Two strictly correlated dipoles in a harmonic dot

In the continuous plane, two dipoles have the angle-averaged density ρ of oscillator orbitals of unit length. By radial nodes and angular momentum, the occupations are 6/5 in (0, 0) and 4/5 in (1, 1). Pairs at distance d repel with w = 1/d³. V is the least mean repulsion of any plan, a joint distribution of the two positions with density ρ.

Bounds on the repulsion are rounded outwards (lower ones down, upper ones up). Gaps come from the printed numbers.

The distance is at most r₁ + r₂, with equality on opposite sides of the centre. Its mean is therefore at most ∫rρ ≈ 1.2·0.8862 + 0.8·1.828 ≈ 2.526, and as w is falling and convex, V ≥ w(∫rρ) ≥ 0.0620. Convexity also makes it best to match small radii with large ones, since swapping partners brings two distances closer together whenever one pair has both larger radii. With N(r) the mean number within r, the optimal plan has N(r₁) = t and N(r₂) = 2 − t, for t uniform in (0, 1). The two radii meet at r = 1.03.

To bound its energy, cut t into K equal slices. Since w is convex, a pair's mean repulsion in a slice is at least w at its mean distance (Jensen), and at most the chord of w there, drawn across all distances that the positions' ranges allow (w at the least, if they are unbounded). For K = 5, with the chords from unrounded radii:
t | inner radius | outer radius | mean distance | repulsion ≥ | ≤
0 to 0.2 | 0 to 0.406 | 2.44 to ∞ | 0.2710 + 2.755 | 0.0360 | 0.0689
0.2 to 0.4 | 0.406 to 0.580 | 2.08 to 2.44 | 0.4970 + 2.256 | 0.0479 | 0.0507
0.4 to 0.6 | 0.580 to 0.725 | 1.68 to 2.08 | 0.6533 + 1.893 | 0.0605 | 0.0651
0.6 to 0.8 | 0.725 to 0.867 | 1.24 to 1.68 | 0.79561 + 1.4366 | 0.0899 | 0.0988
0.8 to 1 | 0.867 to 1.03 | 1.03 to 1.24 | 0.9441 + 1.127 | 0.1125 | 0.1183

Averaging over the slices, with the last upper bound standing for V in gap/V:
K | V ≥ | V ≤ | gap/V | time
1 | 0.0620 | 0.9258 | 1238% | <0.01 s
2 | 0.0678 | 0.1414 | 105% | 0.01 s
5 | 0.06936 | 0.08036 | 16% | 0.02 s
20 | 0.06974 | 0.07070 | 1.4% | 0.06 s
100 | 0.069781 | 0.069855 | 0.11% | 0.3 s
500 | 0.0697850 | 0.0697924 | 0.011% | 1 s

The dual certificate is the Kantorovich potential u, with u′(r) = w′(r + f), where f is the partner's radius, and u(∞) = 0. Then u(r₁) + u(r₂) − w(d) is greatest on the plan, where it equals 0.2669, so V = ∫ρu − 0.2669. Uncertified values:
r | N(r) | f | w(r + f) | u(r) | u(f)
0.091 | 0.010 | 3.277 | 0.0262 | 0.2654 | 0.0277
0.2 | 0.048 | 2.902 | 0.0335 | 0.2623 | 0.0381
0.35 | 0.149 | 2.554 | 0.0408 | 0.2567 | 0.0510
0.5 | 0.301 | 2.251 | 0.0480 | 0.2496 | 0.0653
0.62 | 0.454 | 1.988 | 0.0564 | 0.2427 | 0.0806
0.72 | 0.593 | 1.694 | 0.0711 | 0.2352 | 0.1028
0.83 | 0.749 | 1.326 | 0.0998 | 0.2227 | 0.1440
0.94 | 0.896 | 1.1265 | 0.1133 | 0.2057 | 0.1745
1.1 | 1.078 | 0.960 | 0.1144 | 0.1789 | 0.2024
1.4 | 1.290 | 0.8027 | 0.0936 | 0.1342 | 0.2263
2.1 | 1.610 | 0.572 | 0.0524 | 0.0737 | 0.2457
2.6 | 1.869 | 0.328 | 0.0398 | 0.0492 | 0.2576